A moment hierarchy for Cu₂₄ as a ring of 8 diamonds

All 24 sites are Cu²⁺ (s = 1/2). H = Σ J Sᵢ·Sⱼ over 40 bonds (model values, cm⁻¹):
J = 100 on 1–2, 1–3, 1–23, 1–24, 2–4, 3–4, 4–5, 4–6, 5–7, 6–7, 7–8, 7–9, 8–10, 9–10, 10–11, 10–12, 11–13, 12–13, 13–14, 13–15, 14–16, 15–16, 16–17, 16–18, 17–19, 18–19, 19–20, 19–21, 20–22, 21–22, 22–23, 22–24
J = −10 on 2–3, 5–6, 8–9, 11–12, 14–15, 17–18, 20–21, 23–24
It has 1.7×10⁷ states and 4096 site symmetries. Enclose its ground-state energy E₀.

Bounds are rounded outwards (lower ones down, upper ones up). Gaps and percentages come from the printed bounds.

Luttinger–Tisza. As a matrix, J + diag(μ) ⪰ 0 for μ = 400 on {1,4,7,10,13,16,19,22} and 210 on {2,3,5,6,8,9,11,12,14,15,17,18,20,21,23,24}. Then H + ½Σ μSᵢ² is a sum of squares, and E₀ ≥ −½Σ μ s(s+1) = −½(8×400×0.75 + 16×210×0.75) ≥ −2460.0. With s² instead, unentangled states have ⟨H⟩ ≥ −820.0.

Or split H into solvable pieces and their symmetry images, and add up the minima. S(A) sums the spins on the sites A:
  100 S₁·S(2,3,23,24) ≥ −100×(1/2)×(2 + 1) = −150 [8 images]
  −10 S₂·S₃ ≥ −10×(1/2)×(1/2) = −2.5; likewise S₅·S₆, S₈·S₉, S₁₁·S₁₂, S₁₄·S₁₅, S₁₇·S₁₈, S₂₀·S₂₁ and S₂₃·S₂₄
So E₀ ≥ −8×150 − 8×2.5 = −1220. Luttinger–Tisza's optimum would make 100 S₁·S(2,3,23,24) ≈ −300, below its minimum.

Matrix-product states of spin 4 keeping 10, 30 and 100 multiplets (2 s) certify E₀ ≤ −1182.8, −1183.2 and −1183.2. From below, minimize ⟨H⟩ over moments that obey ⟨O†O⟩ ≥ 0 for O in a growing span of operators, and two commutator conditions that any ground state meets. Quadratics are Sᵢ·Sⱼ, Sᵢ×Sⱼ and the symmetric traceless tensors SᵢᵃSⱼᵇ. Gaps are relative to the best trial energy, −1183.2:
  the identity and the 24 spins, which is Luttinger–Tisza with the best μ (13 moments, <0.1 s): E₀ ≥ −2460.0, gap 108%
  + quadratics on the 40 bonds (67 moments, 0.1 s): E₀ ≥ −1228.2, gap 3.8%
  + quadratics on 80 pairs within distance 2 (148 moments, 0.2 s): E₀ ≥ −1202.4, gap 1.6%
  + quadratics on all 276 pairs (515 moments, 2 s): E₀ ≥ −1192.6, gap 0.79%
  + ⟨[H, Sᵢ·Sⱼ×Sₖ]⟩ = 0 (515 moments, 1 s): E₀ ≥ −1191.7, gap 0.72%
  + ⟨[O†, [H, O]]⟩ ≥ 0 (515 moments, 3 s): E₀ ≥ −1188.0, gap 0.41%
  + Sᵢ(Sⱼ·Sₖ) and Sᵢ·Sⱼ×Sₖ on connected sites (732 moments, 4 s): E₀ ≥ −1184.9, gap 0.14%
So −49.38 ≤ E₀/24 ≤ −49.30. Entanglement gains at least −820 + 1183.2 = 363.2 cm⁻¹, and the enclosure's width, 1.7, is 0.47% of that.

The quadratics gain 1267.4 in reaching −1192.6. That bound falls to −1196.8 (under 1% of the gain lost) without Sᵢ·Sⱼ, falls to −1196.1 (under 1% of the gain lost) without Sᵢ×Sⱼ and falls to −1193.0 (under 1% of the gain lost) without the tensors.

Uncertified mean ⟨Sᵢ·Sⱼ⟩ in the last relaxation (trial state in brackets), for 224 of the 276 pairs:
  distance 1: −0.364 (−0.363) on 32 pairs like 1–2, 0.250 (0.250) on 8 pairs like 2–3
  distance 2: 0.183 (0.183) on 8 pairs like 1–4, 0.215 (0.214) on 32 pairs like 2–5
  distance 3: −0.157 (−0.157) on 32 pairs like 1–5
  distance 4: 0.111 (0.110) on 8 pairs like 1–7, 0.173 (0.173) on 32 pairs like 2–8
  distance 5: −0.127 (−0.128) on 32 pairs like 1–8
  distance 6: 0.094 (0.094) on 8 pairs like 1–10
  distance 7: −0.120 (−0.121) on 32 pairs like 1–11
The pieces' gap of 3.1% arises as the trial state's unrounded correlations give 100 S₁·S(2,3,23,24) ≈ −145.4 against −150. Any other piece is within 0.01 of its minimum.

With ⟨H⟩ at most the trial energy, quadratics and commutators certify that in any ground state ⟨Sᵢ·Sⱼ⟩, averaged over the 8 pairs like 2–3, is in [0.238, 0.25], out of [−0.75, 0.25]. Likewise 16.1 ≤ S(S+1) ≤ 20.8, so the total spin is 4. As no loop is frustrated, Lieb–Mattis agrees.